Quantum Max Cut on a graph with 7 vertices and 11 edges

On 7 qubits, hᵢⱼ = (1 − SWAPᵢⱼ)/2 projects on a singlet. Bound the top eigenvalue λ of Σ hᵢⱼ over the 11 edges 1–2, 2–3, 2–4, 2–5, 2–6, 2–7, 3–4, 4–5, 4–7, 5–6, 6–7.

Bounds are rounded outwards (lower ones down, upper ones up). Percentages come from the printed bounds, and the share of λ that the matching achieves is rounded down.

Any state's score bounds λ from below. A maximum cut, {1,3,5,7} | {2,4,6}, misses 2–4, 2–6, and scores 9/2 as a product state. Singlets on the matching 2–7, 3–4, 5–6 leave 1/4 on the other edges, and score 3 + 8/4 = 5.

From above, a star of d edges has Σh ≤ (d+1)/2, so the positive parts of 2⟨h⟩ − 1 form a fractional matching. Its dual, yᵢ + yⱼ ≥ 1 with y = 1 on {2,4,6} (0 elsewhere), gives λ ≤ (11 + 3)/2 = 7.

Squares of Hermitian operators are nonnegative, and expand by h² = h and {hᵢⱼ, hᵢₖ} = (hᵢⱼ + hᵢₖ − hⱼₖ)/2.
  (7 − 4h₁₂ − 3h₂₃ − 2(h₂₅ + h₂₇) − h₂₆)² = 49 − 24h₁₂ − 19.5h₂₃ − 14(h₂₅ + h₂₇) − 7.5h₂₆ − 6h₁₃ − 4(h₁₅ + h₁₇) − 2(h₁₆ + h₅₇) − 3(h₃₅ + h₃₇) − 1.5h₃₆ − (h₅₆ + h₆₇), weight 5
  (8 − 5h₁₂ − 3h₂₃ − 2(h₂₅ + h₂₇) − h₂₆)² = 64 − 35h₁₂ − 24h₂₃ − 17(h₂₅ + h₂₇) − 9h₂₆ − 7.5h₁₃ − 5(h₁₅ + h₁₇) − 2.5h₁₆ − 3(h₃₅ + h₃₇) − 1.5h₃₆ − (h₅₆ + h₆₇) − 2h₅₇, weight 3
  (9 − 4(h₂₄ + h₃₄ + h₄₅ + h₄₇))² = 81 − 32(h₂₄ + h₃₄ + h₄₅ + h₄₇) − 8(h₂₃ + h₂₅ + h₂₇ + h₃₅ + h₃₇ + h₅₇), weight 7
  (5 − 2h₂₆ − 3(h₅₆ + h₆₇))² = 25 − 10h₂₆ − 13.5(h₅₆ + h₆₇) − 3(h₂₅ + h₂₇) − 4.5h₅₇, weight 16
The weighted sum is ≥ 0, with constant 5×49 + 3×64 + 7×81 + 16×25 = 1404. Dropping non-edges, each coefficient of −h should reach 224:
  1–2: 5×24 + 3×35 = 225
  2–3: 5×19.5 + 3×24 + 7×8 = 225.5
  2–4: 7×32 = 224
  2–5, 2–7: 5×14 + 3×17 + 7×8 + 16×3 = 225
  2–6: 5×7.5 + 3×9 + 16×10 = 224.5
  3–4: 7×32 = 224
  4–5, 4–7: 7×32 = 224
  5–6, 6–7: 5×1 + 3×1 + 16×13.5 = 224
So λ ≤ 1404/224 < 6.2679.

Diagonalization certifies 5.95160 ≤ λ ≤ 5.95161. Measured from the lower end, the stars are 18% off and these squares 5.3%. At level k of a hierarchy, a semidefinite program finds the best sum of squares of degree-k polynomials in Paulis or swaps:
  Pauli level 1 (16 moments): λ ≤ 8.0474, 35% off
  swap level 1 (81 moments): λ ≤ 5.95161, <0.001% off
  Pauli level 2 (81 moments): λ ≤ 5.95161, <0.001% off
  swap level 2 (141 moments, 0.7 s): λ ≤ 5.95161, <0.001% off

Total spin 7/2 scores 0. For each lower total spin S, the top eigenvalue, and its bound from swap level 1 with ⟨hS²⟩ = S(S+1)⟨h⟩ imposed:
  S = 5/2, irrep [6,1], dimension 7 − 1 = 6: 3.5; bound 3.501
  S = 3/2, irrep [5,2], dimension 21 − 7 = 14: x/2 ≈ 5.241, where x³ − 26x² + 222x − 622 = 0; bound 5.241
  S = 1/2, irrep [4,3], dimension 35 − 21 = 14: x/2 ≈ 5.952, where x³ − 29x² + 275x − 851 = 0; bound 5.952
Only S = 1/2 has a bound reaching λ.

By the printed squares alone, the matching achieves 5/6.2679 ≥ 79.7% of λ.